The saturation field of the Kondo–Heisenberg model on the honeycomb lattice

Spin-½ electrons move on an infinite two-dimensional lattice with sites A and B in each cell. Each site i also has a localized spin ½, labelled i′. Each cell's bonds, with the far end's cell offset in brackets, are A–B, B–A(1,0), B–A(0,1). Each site has three bonds.

  H = Σ_bonds [−t T_ij + J′ S_i′·S_j′] + Σ_sites J_K S_i·S_i′,

with T_ij = Σ_σ (c†_iσ c_jσ + h.c.), n_i = n_i↑ + n_i↓ and S_i the spin at i. Here t = 1, J′ = 0.2 and J_K = 3. There is n = 1 electron per site. A field adds −ω times the total Sᶻ. What is the least ω = ω_c at which the state with all spins up is a ground state?

Bounds are rounded outwards (lower ones down, upper ones up), and Lanczos's values of Δ up. Percentages come from the printed bounds.

A lower bound on ω_c. The polarized state cannot hop, and is an eigenstate of H with energy 0.825 per site. If one flipped spin changes H by Δ, a dilute gas of them wins for ω < −Δ. Apply 3 S⁻_A − S⁻_A′ − 3 S⁻_B + S⁻_B′, summed over the cells R with phase exp(ik·R) at k = (0, 0). Lanczos's recursion from this state has the diagonal elements −2.46, ≈−0.66394, ≈−2.2230, ≈−0.84494, ≈−2.0869 and squared couplings 12.7044, ≈7.6028, ≈11.755, ≈7.0863. Numbers marked ≈ are rounded from exact fractions, which the later steps use. Two vectors give Δ ≤ −5.2376, and further ones −6.1061, −6.7116 and −6.9505.
A larger basis has every configuration, up to translation, that H reaches in a few steps from a flip within one site. With 130 of them, the lowest Δ is about −7.230 at k = (0, 0), −6.849 at (0, π/2), −5.839 at (0, π), −6.726 at (π/3, −π/3), −5.394 at (2π/3, −2π/3), −6.564 at (2π/3, 2π/3) and −6.132 at (π, π/2). At k = (0, 0) the proved bounds are:
steps | configurations | ω_c is at least
1 | 10 | 5.3298
2 | 22 | 6.1505
3 | 40 | 6.7384
4 | 64 | 6.9768
6 | 130 | 7.2300
9 | 274 | 7.3703
12 | 472 | 7.4217
The flip can also fall apart. A hole at k = (0, 0) changes H by at most −3.7500, and a distant down electron at k = (0, 0) by at most −3.7500, so ω_c ≥ 7.5, which is better.

An upper bound. Spread the terms of one cell of H − ωSᶻ over equivalent places in a cluster operator h. The whole is then a positive sum of symmetric copies of h, so if all spins up is lowest in each, it is an exact ground state. The table has the least ω for which this was proved, with each type of term's total shared equally and with the shares optimized. All sites are equivalent. Sites are named by position, so B10 is site B of cell (1,0).
row | sites | bonds | equal weights | optimized | excess over 7.5 | seconds
(a) | A00 B00 | 1 | 7.705 | 7.705 | 2.7% | <0.1
(b) | A00 B00 A01 | 2 | 8.013 | 7.640 | 1.9% | 0.2
(c) | A00 B00 A01 A10 | 3 | 8.552 | 7.607 | 1.4% | 0.8

Row (a), with sites numbered from 1 as listed, has bonds 12. At ω = 7.71, take
  h = −3 T_12 + 6(S_1·S_1′ + S_2·S_2′)/2 + 0.6 S_1′·S_2′ − 15.42(Sᶻ_1 + Sᶻ_2)/2 − 15.42(Sᶻ_1′ + Sᶻ_2′)/2.
All spins up has −13.77. With Sᶻ lower by ½, 1, 3/2, … the lowest levels exceed that by about 0.11, 0.006, 5.33, 6.51, 13.04, 15.43, 23.24, 30.84. So ω_c ≤ 7.71. The table's 7.705 has a separate certificate, not shown, with less rounded coefficients.

Row (b) has bonds 12 23. At ω = 7.64, take
  h = −3(T_12 + T_23)/2 + 2.241(S_1·S_1′ + S_3·S_3′)/2 + 3.759 S_2·S_2′ + 0.6(S_1′·S_2′ + S_2′·S_3′)/2 − 7.146(Sᶻ_1 + Sᶻ_3)/2 − 8.134 Sᶻ_2 − 5.877(Sᶻ_1′ + Sᶻ_3′)/2 − 9.403 Sᶻ_2′.
All spins up has −13.63. The levels exceed that by about 0.05, 0.0003, 1.40, 2.17, 4.12, 4.99, 7.23, 9.31, 13.82, 17.06, 24.44, 30.56. So ω_c ≤ 7.64.

Row (c) has bonds 12 23 24. At ω = 7.61, take
  h = −3(T_12 + T_23 + T_24)/3 + 2.432(S_1·S_1′ + S_3·S_3′ + S_4·S_4′)/3 + 3.568 S_2·S_2′ + 0.6(S_1′·S_2′ + S_2′·S_3′ + S_2′·S_4′)/3 − 7.237(Sᶻ_1 + Sᶻ_3 + Sᶻ_4)/3 − 7.983 Sᶻ_2 − 6.306(Sᶻ_1′ + Sᶻ_3′ + Sᶻ_4′)/3 − 8.914 Sᶻ_2′.
All spins up has −13.57. The levels exceed that by about 0.03, 0.002, 0.94, 1.44, 2.37, 2.92, 4.23, 5.04, 6.61, 8.03, 9.62, 11.03, 14.99, 17.75, 24.84, 30.44. So ω_c ≤ 7.61. The table's 7.607 has a separate certificate.

Row (c) is best, and equal weights reach only 7.705. Result: 7.5 ≤ ω_c ≤ 7.607. So no larger complex can lie more than 0.107 per flip below the best of the trial states. The upper bound comes from the separate certificate for row (c).